The saturation field of the spin-(1, 3/2) Heisenberg bond-alternating chain with biquadratic exchange

Each cell n ∈ ℤ has spins aₙ and bₙ of lengths 1 and 3/2 (ħ = 1), and

H = H₀ − h Sᶻ_total, with H₀ = Σₙ [aₙ·bₙ + 0.75 bₙ·aₙ₊₁ − 0.2 (aₙ·bₙ)² − 0.15 (bₙ·aₙ₊₁)²].

Bracket h_sat, the least h at which the polarized state is a ground state.

Bounds and percentage ranges are rounded outwards (lower ends down, upper ends up). Excesses come from the printed numbers.

The polarized state has ⟨H₀⟩ = 3/2 + 0.75 × 3/2 − 0.2 × 9/4 − 0.15 × 9/4 = 1.8375 per cell. A magnon (one spin lowered by a step) of momentum k costs an eigenvalue of h + T, where the Hermitian matrix T has

T_aa = −2.3625, T_bb = −1.575, T_ab = √6 (0.45 + 0.3375 e^(−ik)).

With u = cos k, det(h + T) = h² − 3.9375h − 1.8225u + 1.8225. This is h(h − 3.9375) at k = 0 and h² − 3.9375h + 3.645 at k = π. Over all k, the largest root in h occurs at k = 0. Below it a magnon lowers the energy, so h_sat ≥ h₁ = 3.9375, where det(h + T) = −1.8225(u − 1).

N magnons that change H₀ by E prove h_sat ≥ −E/N. A site named twice is lowered twice. On Bloch sums of the magnon pairs a₁a₁, a₁b₁, a₁a₂ and b₁a₂ with momentum 0, H₀ changes by [[−5.775, 0.65√6, 0, 0.4875√6], [0.65√6, −3.4375, 0.3375√6, 0], [0, 0.3375√6, −4.725, 0.45√6], [0.4875√6, 0, 0.45√6, −3.5625]], with lowest level at most −7.1369, so h_sat ≥ 3.5684, not yet above h₁. Each row below limits the span from the first magnon to the last, in sites ordered a₁, b₁, a₂, …, which cramps the larger N.

N | greatest span | states | momentum | mean span | h_sat ≥ | above h₁?
2 | 48 | 98 | 0 | 1.4 | 4.0229 | yes
3 | 24 | 649 | 0 | 8.0 | 3.9996 | yes
4 | 12 | 884 | 0 | 7.2 | 3.9991 | yes
5 | 8 | 856 | 0 | 6.2 | 3.8805 | no
6 | 6 | 605 | 0 | 5.2 | 3.6143 | no

The two magnons favour a₁a₁ (29%), a₁b₁ (15%) and b₁a₂ (13%), with the rest spread over other configurations.

From above, H is the sum of the translates of

K = a₁·b₁ + (3/4) b₁·a₂ − (1/5) (a₁·b₁)² − (3/20) (b₁·a₂)² − h[(1/2) (aᶻ₁ + aᶻ₂) + bᶻ₁],

whose polarized state lies below all its states with 1, 2, 3 and 4 magnons beyond h ≈ 4.050, 4.334, 3.797 and 3.399 respectively (no larger number needs more than the highest of these), so h_sat ≤ 4.334. Longer runs of sites, and added terms that cancel between translates, give these upper bounds:

best cluster tried of each length | equal shares | best terms added | excess over 4.0229 | time
a₁b₁a₂ | 4.334 | 4.129 | 2.6% | 0.05 s
a₁…b₂ | 5.272 | 4.100 | 1.9% | 0.1 s
a₁…a₃ | 5.145 | 4.074 | 1.3% | 0.3 s
a₁…b₃ | 4.697 | 4.063 | 1.0% | 5 s

So 4.0229 ≤ h_sat ≤ 4.063, which exceeds h₁ by 2.1 to 3.2%. The lower bound comes from the row with N = 2 and greatest span 48, and the upper from the row a₁…b₃, by separate certificates that are not printed.

With coupling g on (bₙ·aₙ₊₁)², and 2, 3 and 4 magnons kept within spans of only 32, 16 and 10 sites, which can understate or hide their binding:

g | h₁ | reached at | from 2 to 4 magnons | best upper bound on a₁…a₃
−0.075 | 4.03125 | k = 0 | 4.0318 (N = 2) | 4.0427
−0.225 | 3.84375 | k = 0 | 4.0726 (N = 2) | 4.1261
−0.3 | 3.75 | k = 0 | 4.1488 (N = 2) | 4.1947
−0.45 | 3.5625 | k = 0 | 4.3436 (N = 2) | 4.3734
−0.6 | 3.375 | k = 0 | 4.5705 (N = 2) | 4.5897